Certified bond orders and spin densities of the cation of 4-aminobenzaldehyde in the Hubbard model

The neutral parent is C₇H₇NO, with the SMILES Nc1ccc(C=O)cc1. Its nine heavy atoms, numbered in that order, have one π orbital each, and the nine bonds are 1–2–…–7, 8–9, 2–9 and 5–8. The Hamiltonian is H = −t Σ hᵢⱼ + Σ εᵢnᵢ + U Σ nᵢ↑nᵢ↓, where hᵢⱼ = Σσ (c†ᵢσ cⱼσ + h.c.) hops along a bond. Here t = 1 and U = 2, so energies are in units of t. The site energy εᵢ is −2.5 on nitrogen 1, −1 on oxygen 7, and 0 elsewhere.

Consider the lowest state of this finite lattice model with nine π electrons and total spin S = Sᶻ = 1/2, or the equal mixture if there are several. We bound its expectation values of 12 local operators X, such as h₆₇, Sᶻ₇, n₆↑n₆↓ and S₆·S₇. A bond's order is ⟨hᵢⱼ⟩/2.

Bounds are rounded outwards (lower ones down, upper ones up, after a tiny safety margin that can shift even round values). Ratios and percentages come from the printed numbers.

The Hückel levels are −2.962, −2.120, −1.563, −1, −0.852, 0.432, 1, 1.418 and 2.148, so nine free electrons leave an open shell, with one in the orbital at −0.852. Atom by atom, the frontier orbital is (0.28, −0.46, −0.34, 0.17, 0.48, 0.06, −0.43, 0.17, −0.34) at −0.852. A Lanczos vector of spin 1/2 over 15,876 determinants shows that the lowest doublet has ⟨H⟩ ≤ −11.8264, against −11.3317 for the best determinant found, a correlation energy of 0.4947. So that doublet's ⟨X⟩ lies between the least and greatest values over all moments that obey its ceiling on ⟨H⟩, make ⟨A†B⟩ a positive semidefinite matrix, and have ⟨A†Z⟩ = 0 for Z = Σnᵢ − 9 and the total Sᶻ − 1/2 and S⁺. They are also invariant under the symmetry (3↔9, 4↔8). A and B run over 1, cᵢσ, nᵢ, nᵢ↑nᵢ↓, cᵢ↑cᵢ↓ and the spins Sᵢ and the families below, together with adjoints, spin-rotated images and i ↔ j.

level | added | moments | ⟨H⟩ ≥ | room under the ceiling | room/correlation energy | seconds for all X
1 | nᵢ↓cᵢ↑ on the 9 atoms | 467 | −12.2115 | 0.3851 | 78% | 3.2
2 | Sᶻᵢcⱼ↑ + S⁻ᵢcⱼ↓ on the 9 bonds | 924 | −11.9789 | 0.1525 | 31% | 16
3 | Sᶻᵢcₖ↑ + S⁻ᵢcₖ↓ on the 11 pairs i, k two bonds apart | 1819 | −11.9317 | 0.1053 | 21% | 93
4 | stationarity conditions, ⟨[H, A†B]⟩ = 0, true of any eigenstate, for A and B of the form cᵢ↑ or nᵢ↓cᵢ↑ | 1948 | −11.9293 | 0.1029 | 21% | 120

Each end of each interval on ⟨X⟩ has its own verified certificate.

X | free electrons | level 1 | level 2 | level 3 | level 4 | symmetry-averaged trial state
h₁₂ | 0.854 | [0.19, 1.64] | [0.55, 1.47] | [0.646, 1.401] | [0.825, 1.242] | 1.096
h₂₃ | 0.927 | [0.49, 1.32] | [0.65, 1.20] | [0.702, 1.151] | [0.787, 1.082] | 0.906
h₃₄ | 1.516 | [0.67, 1.70] | [0.94, 1.62] | [1.051, 1.589] | [1.094, 1.529] | 1.430
h₅₆ | 0.870 | [0.11, 1.58] | [0.40, 1.38] | [0.475, 1.301] | [0.636, 1.144] | 0.889
h₆₇ | 1.586 | [0.55, 1.96] | [0.94, 1.86] | [1.056, 1.823] | [1.180, 1.748] | 1.542
h₆₇ − h₅₆ | 0.716 | [−0.84, 1.74] | [−0.34, 1.40] | [−0.170, 1.289] | [0.083, 1.055] | 0.653
Sᶻ₆ | 0.002 | [−0.23, 0.34] | [−0.21, 0.21] | [−0.201, 0.170] | [−0.130, 0.082] | −0.041
Sᶻ₇ | 0.092 | [−0.24, 0.46] | [−0.19, 0.38] | [−0.132, 0.345] | [−0.041, 0.284] | 0.138
n₁↑n₁↓ | 0.845 | [0.22, 1.00] | [0.37, 0.93] | [0.432, 0.894] | [0.528, 0.839] | 0.675
n₆↑n₆↓ | 0.107 | [−0.01, 0.36] | [0.01, 0.23] | [0.026, 0.206] | [0.056, 0.158] | 0.100
S₂·S₃ | −0.072 | [−0.62, 0.62] | [−0.30, 0.01] | [−0.224, −0.018] | [−0.215, −0.027] | −0.097
S₆·S₇ | −0.236 | [−0.68, 0.68] | [−0.56, −0.13] | [−0.527, −0.182] | [−0.461, −0.211] | −0.379

Level 4 proves that bond 6–7 has a higher order than 5–6. No level proves that the interaction lowers ⟨S₆·S₇⟩ or that the spin density on atom 6 is negative, as in the trial state. Subtracting level 4's intervals of h₆₇ and h₅₆ would give [0.036, 1.112], 1.11 times as wide as bounding the difference itself. Stationarity narrows the intervals by 9% for S₂·S₃ up to 45% for h₁₂.

A worse trial state raises the ceiling. At level 3 the interval for h₅₆ then grows like this:

ceiling raised by | room | interval | width/√room
0 | 0.1053 | [0.475, 1.301] | 2.5
0.1 | 0.2053 | [0.300, 1.439] | 2.5
0.3 | 0.4053 | [0.051, 1.616] | 2.5
2 | 2.1053 | [−1.047, 2.001] | 2.1

From the first row to the third, the width goes as the room to the power 0.47, near the ½ expected if the least energy at fixed ⟨X⟩ is quadratic in ⟨X⟩.